The second heavy-hole miniband of a GaAs/AlGaAs superlattice with ten layers in 14.2 nm

At zero in-plane momentum, a heavy hole's envelope u(z) has H = −(d/dz) p (d/dz) + V, with p = (38.1/m) meV nm² for a relative mass m. These model layers repeat without end:

layer | material | d (nm) | V (meV) | m
1 | Al0.4Ga0.6As | 1.5 | 200 | 0.39
2 | GaAs | 2 | 0 | 0.35
3 | Al0.4Ga0.6As | 1.5 | 200 | 0.39
4 | GaAs | 1.5 | 0 | 0.35
5 | Al0.4Ga0.6As | 1 | 200 | 0.39
6 | GaAs | 1.2 | 0 | 0.35
7 | Al0.4Ga0.6As | 1 | 200 | 0.39
8 | GaAs | 1.5 | 0 | 0.35
9 | Al0.4Ga0.6As | 1.5 | 200 | 0.39
10 | GaAs | 1.5 | 0 | 0.35

Enclose miniband 2 for all Bloch vectors, in meV.

All bounds are rounded outwards (lower ones down, upper ones up). Widths, gaps and percentages come from the printed bounds.

A free (Neumann) cut lets u jump, so it can only lower the levels. A hard (Dirichlet) one forces u = 0, and can only raise them. Neither leaves any dependence on the Bloch vector. Cutting all ten interfaces leaves boxes with levels V + p(jπ/d)², from j = 0 if free and j = 1 if hard. Here p ≈ 97.7, 108.9, 97.7, 108.9, 97.7, 108.9, 97.7, 108.9, 97.7, 108.9 and pπ²/d² ≈ 429, 269, 429, 478, 964, 746, 964, 478, 429, 478. Rounded outwards, the free levels start 0, 0, 0 and the hard ones 269, 478, 478.

Cutting through the middles of layers 1, 3, 5, 7 and 9 leaves five wells.

between layers | lowest free levels ≥ | lowest hard levels ≤
1 and 3 | 64.6, 225.9 | 102.4, 400.8
3 and 5 | 75.7, 289.2 | 158.9
5 and 7 | 81.5 | 231.6
7 and 9 | 75.7, 289.2 | 158.9
9 and 1 | 82.4 | 142.7, 549.9

Sorted, these put miniband 2 in [75.7, 142.7] and miniband 3 above 75.7, which doesn't separate them.

Each level is certified by a count. A layer's solution with end values u and w gives ⟨H − E⟩ = a(u² + w²) − 2buw, where q = √(|E − V|/p), a = pq cot qd and b = pq/sin qd (hyperbolic if E < V). Adding these forms gives an exact Schur complement, a cyclic matrix in which neighbouring interfaces couple by −b (the last by +b if u is antiperiodic). So the levels below E number Σ ⌊qd/π⌋, over layers with E > V, plus that matrix's negative pivots (Wittrick–Williams).

By Floquet theory the bottom of miniband 2 is the second antiperiodic level. At E = 82.3, with p and q unrounded in the later columns:

layer | E − V | q | qd | a | b
1 | −117.7 | 1.0976 | 1.646 | 115.504 | 42.928
2 | 82.3 | 0.8695 | 1.739 | −16.073 | 96.007
3 | −117.7 | 1.0976 | 1.646 | 115.504 | 42.928
4 | 82.3 | 0.8695 | 1.304 | 25.843 | 98.116
5 | −117.7 | 1.0976 | 1.098 | 134.097 | 80.521
6 | 82.3 | 0.8695 | 1.043 | 55.127 | 109.535
7 | −117.7 | 1.0976 | 1.098 | 134.097 | 80.521
8 | 82.3 | 0.8695 | 1.304 | 25.843 | 98.116
9 | −117.7 | 1.0976 | 1.646 | 115.504 | 42.928
10 | 82.3 | 0.8695 | 1.304 | 25.843 | 98.116

From the interface before layer 1, the diagonal is 141.347, 99.431, 99.431, 141.347, 159.940, 189.224, 189.224, 159.940, 141.347, 141.347 and the corner entry 98.116. These rounded entries have pivots 141, 86.4, −7.3, 395, 136, 141, 104, 97.8, 42.9, 1.3, of the same signs as the exact ones, so the count is 0 + 1 = 1 and the bottom is above 82.3.

The top of miniband 2 is the second periodic level. At E = 87.3:

layer | E − V | q | qd | a | b
1 | −112.7 | 1.0741 | 1.611 | 113.64 | 43.64
2 | 87.3 | 0.8955 | 1.791 | −21.83 | 99.90
3 | −112.7 | 1.0741 | 1.611 | 113.64 | 43.64
4 | 87.3 | 0.8955 | 1.343 | 22.57 | 100.06
5 | −112.7 | 1.0741 | 1.074 | 132.65 | 81.16
6 | 87.3 | 0.8955 | 1.075 | 52.77 | 110.85
7 | −112.7 | 1.0741 | 1.074 | 132.65 | 81.16
8 | 87.3 | 0.8955 | 1.343 | 22.57 | 100.06
9 | −112.7 | 1.0741 | 1.611 | 113.64 | 43.64
10 | 87.3 | 0.8955 | 1.343 | 22.57 | 100.06

From the interface before layer 1, the diagonal is 136.21, 91.81, 91.81, 136.21, 155.22, 185.42, 185.42, 155.22, 136.21, 136.21 and the corner entry −100.06. These rounded entries have pivots 136, 77.8, −36.4, 188, 102, 121, 83.8, 76.6, 5.5, −4.9, of the same signs as the exact ones, so the count is 0 + 2 = 2 and the top is below 87.3.

Bisecting on the same count gives the levels for each choice of cut:

cut at | bottom ≥ | top ≤ | excess over the last row's width | time
every interface | 0 | 478 | 9675% | –
every barrier | 75.7 | 142.7 | 1270% | 0.3 s
middle of layer 1 only | 81.55 | 89.26 | 58% | 87 ms on average
middle of layer 2 only | 74.0 | 97.8 | 387% | –
middle of layer 3 only | 79.33 | 87.97 | 77% | –
middle of layer 4 only | 78.3 | 88.8 | 115% | –
middle of layer 5 only | 81.4 | 91.5 | 107% | –
middle of layer 6 only | 81.4 | 95.5 | 188% | –
middle of layer 7 only | 81.3 | 97.7 | 235% | –
middle of layer 8 only | 80.7 | 94.7 | 186% | –
middle of layer 9 only | 81.15 | 89.67 | 74% | –
middle of layer 10 only | 81.39 | 87.39 | 23% | –
no cut | 82.37 | 87.26 | – | 75 ms

The free cut in layer 3 loses about 3.0 at the bottom. Adding γu² just after it and subtracting γu² just before it changes nothing in the uncut crystal, but makes the bound 82.10 at γ = 92, 82.37 at γ = 180 and 82.14 at γ = 370 meV nm. These γ are chosen from the uncut crystal's edge state, as about half, once and twice its p(du/dz)/u ≈ 183 there.

With no cut, the bottom is also at most 82.38 and the top at least 87.25, so the width lies in [4.87, 4.89]. Miniband 1 ends in [73.82, 73.83], so the gap below lies in [8.54, 8.56]. Miniband 3 starts in [97.78, 97.79], so the gap above lies in [10.52, 10.54].